Bazley against Temple for masses 1.2, 1 and 200 and charges −3/2, −1 and 4

In the 3D continuum (ħ = 1), three particles with masses 1.2, 1 and 200 and charges −3/2, −1 and 4 have
H = 5p₁²/12 + p₂²/2 + p₃²/400 + 3/(2r₁₂) − 6/r₁₃ − 4/r₂₃.
E is the bottom of the spectrum at zero total momentum.

Final and intermediate bounds are rounded outwards (lower ones down, upper ones up), with the masses around a fixed centre rounded up. Gaps come from the printed bounds.

1. Bazley's projection. Since p₃² = (p₁ + p₂)² = p₁²/2 − p₂² + 2((1/2)p₁ + p₂)², the kinetic energy is at least that of masses 1.20 and 1.01 around a fixed centre. Without 3/(2r₁₂) the ground state is exp(−7.2r₁₃ − 4.04r₂₃), at −21.6 − 8.08 = −29.68, and the next level is 6.06 higher. That alone gives E ≥ −29.68. The bare ground state has ⟨r₁₂⟩ = 3/14.4 + 3/8.08 − (3·7.2² + 7·7.2·4.04 + 3·4.04²)/(2·11.24³) ≤ 0.4360, so by Cauchy–Schwarz 3/(2r₁₂) is at least (3/2)/0.4360 times its projector. That lifts this one state and leaves the next level where it is.
E ≥ −29.68 + min((3/2)/0.4360, 6.06) ≥ −26.240. It also shows that H's second level is at least −23.62.

2. Unscreened exponents. For ψ = exp(−7.16r₁₃ − 3.98r₂₃),
Hψ/ψ = −17669179/600000 + 37/(15000r₁₃) − 0.0001/r₂₃ + 3/(2r₁₂) − 0.142484·cos θ, with θ the angle at 3.
1/r₁₃ has mean and standard deviation 7.16, and 1/r₂₃ has 3.98; cos θ has mean 0 and variance 1/3. These are independent. Particle 2's cloud has the potential 1/r − (3.98 + 1/r)e^(−7.96r), and ⟨1/r₁₂²⟩ = ∫k dk/((1 + k²/205.0624)(1 + k²/63.3616))².
⟨1/r₁₂⟩ = 7.16·3.98·(7.16² + 3·7.16·3.98 + 3.98²)/11.14³ ≈ 3.145465
⟨1/r₁₂²⟩ = 2·28.4968²·67.106/35.4252² − 8·28.4968⁴·ln(7.16/3.98)/35.4252³ ≈ 17.16202, so Var(1/r₁₂) ≈ 7.2681
⟨1/(r₁₂r₁₃)⟩ = 7.16²·3.98·15.12/11.14² ≈ 24.85939, so their covariance is about 2.3379
⟨1/(r₁₂r₂₃)⟩ = 3.98²·7.16·18.3/11.14² ≈ 16.72476, so their covariance is about 4.2058
⟨cos θ/r₁₂⟩ = 28.4968²/11.14³ ≈ 0.58740
H's mean is −17669179/600000 + (37/15000)·7.16 − 0.0001·3.98 + (3/2)·3.145465, between −24.714 and −24.713, so E ≤ −24.713. Its variance, about ((37/15000)·7.16)² + (0.0001·3.98)² + 0.142484²/3 + (9/4)·7.2681 + 0.0074·2.3379 − 0.0003·4.2058 − 0.427452·0.58740, is at most 16.13.
Temple's inequality, mean − variance/(second level − mean), gives E ≥ −24.714 − 16.13/(24.713 − 23.62) ≥ −39.472.

3. Screened exponents. For ψ = exp(−7r₁₃ − 3r₂₃),
Hψ/ψ = −15037/600 − 79/(600r₁₃) − 0.985/r₂₃ + 3/(2r₁₂) − 0.105·cos θ.
1/r₁₃ has mean and standard deviation 7, and 1/r₂₃ has 3.
⟨1/r₁₂⟩ = 7·3·(7² + 3·7·3 + 3²)/10³ = 2.541
⟨1/r₁₂²⟩ = 2·21²·58/40² − 8·21⁴·ln(7/3)/40³ ≈ 11.3746, so Var(1/r₁₂) ≈ 4.9179
⟨1/(r₁₂r₁₃)⟩ = 7²·3·13/10² = 19.11, so their covariance is about 1.323
⟨1/(r₁₂r₂₃)⟩ = 3²·7·17/10² = 10.71, so their covariance is about 3.087
⟨cos θ/r₁₂⟩ = 21²/10³ = 0.441
H's mean is −15037/600 − (79/600)·7 − 0.985·3 + (3/2)·2.541, between −25.127 and −25.126, so E ≤ −25.126. Its variance, about ((79/600)·7)² + (0.985·3)² + 0.105²/3 + (9/4)·4.9179 − 0.395·1.323 − 2.955·3.087 − 0.315·0.441, is at most 10.87.
Temple's inequality gives E ≥ −25.127 − 10.87/(25.126 − 23.62) ≥ −32.345.

4. Retuned exponents, aimed at Temple's bound. For ψ = exp(−7.1r₁₃ − 3.1r₂₃),
Hψ/ψ = −1557553/60000 − 287/(6000r₁₃) − 0.8845/r₂₃ + 3/(2r₁₂) − 0.11005·cos θ.
1/r₁₃ has mean and standard deviation 7.1, and 1/r₂₃ has 3.1.
⟨1/r₁₂⟩ = 7.1·3.1·(7.1² + 3·7.1·3.1 + 3.1²)/10.2³ ≈ 2.614342
⟨1/r₁₂²⟩ = 2·22.01²·60.02/40.8² − 8·22.01⁴·ln(7.1/3.1)/40.8³ ≈ 12.02600, so Var(1/r₁₂) ≈ 5.1912
⟨1/(r₁₂r₁₃)⟩ = 7.1²·3.1·13.3/10.2² ≈ 19.97697, so their covariance is about 1.4151
⟨1/(r₁₂r₂₃)⟩ = 3.1²·7.1·17.3/10.2² ≈ 11.34560, so their covariance is about 3.2411
⟨cos θ/r₁₂⟩ = 22.01²/10.2³ ≈ 0.45650
H's mean is −1557553/60000 − (287/6000)·7.1 − 0.8845·3.1 + (3/2)·2.614342, between −25.120 and −25.119, so E ≤ −25.119. Its variance, about ((287/6000)·7.1)² + (0.8845·3.1)² + 0.11005²/3 + (9/4)·5.1912 − 0.1435·1.4151 − 2.6535·3.2411 − 0.33015·0.45650, is at most 10.37.
Temple's inequality gives E ≥ −25.120 − 10.37/(25.119 − 23.62) ≥ −32.038.

Result: −26.240 ≤ E ≤ −25.126. Relative to the trial state's total binding, 25.126, the gaps are 18.1% (no repulsion), 4.4% (Bazley), 57.1% (Temple, unscreened exponents), 28.7% (Temple, screened exponents) and 27.5% (Temple, retuned exponents). A large basis gives −25.213 (uncertified), 1.027 above the lower bound and 0.087 below the upper. By Eckart's inequality, the ground state's weight in exp(−7r₁₃ − 3r₂₃) is at least (25.126 − 23.62)/(26.240 − 23.62) ≥ 0.57.

Second case. Three particles with masses 1.2, 1 and 200 and charges −1, −1 and 6 have
H = 5p₁²/12 + p₂²/2 + p₃²/400 + 1/r₁₂ − 6/r₁₃ − 6/r₂₃.

1. Bazley's projection. Since p₃² = (p₁ + p₂)² = p₁²/5 − p₂²/4 + (5/4)(0.8p₁ + p₂)², the kinetic energy is at least that of masses 1.20 and 1.01 around a fixed centre. Without 1/r₁₂ the ground state is exp(−7.2r₁₃ − 6.06r₂₃), at −21.6 − 18.18 = −39.78, and the next level is 13.635 higher. That alone gives E ≥ −39.78. The bare ground state has ⟨r₁₂⟩ = 3/14.4 + 3/12.12 − (3·7.2² + 7·7.2·6.06 + 3·6.06²)/(2·13.26³) ≤ 0.3334, so by Cauchy–Schwarz 1/r₁₂ is at least 1/0.3334 times its projector.
E ≥ −39.78 + min(1/0.3334, 13.635) ≥ −36.781. It also shows that H's second level is at least −26.145.

2. Unscreened exponents. For ψ = exp(−7.16r₁₃ − 5.97r₂₃),
Hψ/ψ = −94556119/2400000 + 37/(15000r₁₃) − 0.00015/r₂₃ + 1/r₁₂ − 0.213726·cos θ, with θ the angle at 3.
1/r₁₃ has mean and standard deviation 7.16, and 1/r₂₃ has 5.97; cos θ has mean 0 and variance 1/3. These are independent. Particle 2's cloud has the potential 1/r − (5.97 + 1/r)e^(−11.94r), and ⟨1/r₁₂²⟩ = ∫k dk/((1 + k²/205.0624)(1 + k²/142.5636))².
⟨1/r₁₂⟩ = 7.16·5.97·(7.16² + 3·7.16·5.97 + 5.97²)/13.13³ ≈ 4.06274
⟨1/r₁₂²⟩ = 2·42.7452²·86.9065/15.6247² − 8·42.7452⁴·ln(7.16/5.97)/15.6247³ ≈ 28.2162, so Var(1/r₁₂) ≈ 11.710
⟨1/(r₁₂r₁₃)⟩ = 7.16²·5.97·19.1/13.13² ≈ 33.9082, so their covariance is about 4.8190
⟨1/(r₁₂r₂₃)⟩ = 5.97²·7.16·20.29/13.13² ≈ 30.0341, so their covariance is about 5.7795
⟨cos θ/r₁₂⟩ = 42.7452²/13.13³ ≈ 0.80720
H's mean is −94556119/2400000 + (37/15000)·7.16 − 0.00015·5.97 + 4.06274, between −35.319 and −35.318, so E ≤ −35.318. Its variance, about ((37/15000)·7.16)² + (0.00015·5.97)² + 0.213726²/3 + 11.710 + (37/7500)·4.8190 − 0.0003·5.7795 − 0.427452·0.80720, is at most 11.41.
Temple's inequality, mean − variance/(second level − mean), gives E ≥ −35.319 − 11.41/(35.318 − 26.145) ≥ −36.563.

3. Screened exponents. For ψ = exp(−6.9r₁₃ − 5.6r₂₃),
Hψ/ψ = −35.714925 − 0.2155/r₁₃ − 0.372/r₂₃ + 1/r₁₂ − 0.1932·cos θ.
1/r₁₃ has mean and standard deviation 6.9, and 1/r₂₃ has 5.6.
⟨1/r₁₂⟩ = 6.9·5.6·(6.9² + 3·6.9·5.6 + 5.6²)/12.5³ ≈ 3.85564
⟨1/r₁₂²⟩ = 2·38.64²·78.97/16.25² − 8·38.64⁴·ln(6.9/5.6)/16.25³ ≈ 25.4262, so Var(1/r₁₂) ≈ 10.560
⟨1/(r₁₂r₁₃)⟩ = 6.9²·5.6·18.1/12.5² ≈ 30.8848, so their covariance is about 4.2809
⟨1/(r₁₂r₂₃)⟩ = 5.6²·6.9·19.4/12.5² ≈ 26.8662, so their covariance is about 5.2746
⟨cos θ/r₁₂⟩ = 38.64²/12.5³ ≈ 0.76444
H's mean is −35.714925 − 0.2155·6.9 − 0.372·5.6 + 3.85564, between −35.430 and −35.429, so E ≤ −35.429. Its variance, about (0.2155·6.9)² + (0.372·5.6)² + 0.1932²/3 + 10.560 − 0.431·4.2809 − 0.744·5.2746 − 0.3864·0.76444, is at most 11.06.
Temple's inequality gives E ≥ −35.430 − 11.06/(35.429 − 26.145) ≥ −36.622.

4. Retuned exponents, aimed at Temple's bound. For ψ = exp(−7.05r₁₃ − 5.8r₂₃),
Hψ/ψ = −37.73773125 − 0.08975/r₁₃ − 0.171/r₂₃ + 1/r₁₂ − 0.20445·cos θ.
1/r₁₃ has mean and standard deviation 7.05, and 1/r₂₃ has 5.8.
⟨1/r₁₂⟩ = 7.05·5.8·(7.05² + 3·7.05·5.8 + 5.8²)/12.85³ ≈ 3.97010
⟨1/r₁₂²⟩ = 2·40.89²·83.3425/16.0625² − 8·40.89⁴·ln(7.05/5.8)/16.0625³ ≈ 26.9509, so Var(1/r₁₂) ≈ 11.189
⟨1/(r₁₂r₁₃)⟩ = 7.05²·5.8·18.65/12.85² ≈ 32.5596, so their covariance is about 4.5704
⟨1/(r₁₂r₂₃)⟩ = 5.8²·7.05·19.9/12.85² ≈ 28.5820, so their covariance is about 5.5554
⟨cos θ/r₁₂⟩ = 40.89²/12.85³ ≈ 0.78800
H's mean is −37.73773125 − 0.08975·7.05 − 0.171·5.8 + 3.97010, between −35.393 and −35.392, so E ≤ −35.392. Its variance, about (0.08975·7.05)² + (0.171·5.8)² + 0.20445²/3 + 11.189 − 0.1795·4.5704 − 0.342·5.5554 − 0.4089·0.78800, is at most 9.545.
Temple's inequality gives E ≥ −35.393 − 9.545/(35.392 − 26.145) ≥ −36.426.

Result: −36.426 ≤ E ≤ −35.429. Relative to the trial state's total binding, 35.429, the gaps are 12.3% (no repulsion), 3.8% (Bazley), 3.2% (Temple, unscreened exponents), 3.4% (Temple, screened exponents) and 2.8% (Temple, retuned exponents). A large basis gives −35.488 (uncertified). By Eckart's inequality, the ground state's weight in exp(−6.9r₁₃ − 5.6r₂₃) is at least (35.429 − 26.145)/(36.426 − 26.145) ≥ 0.903.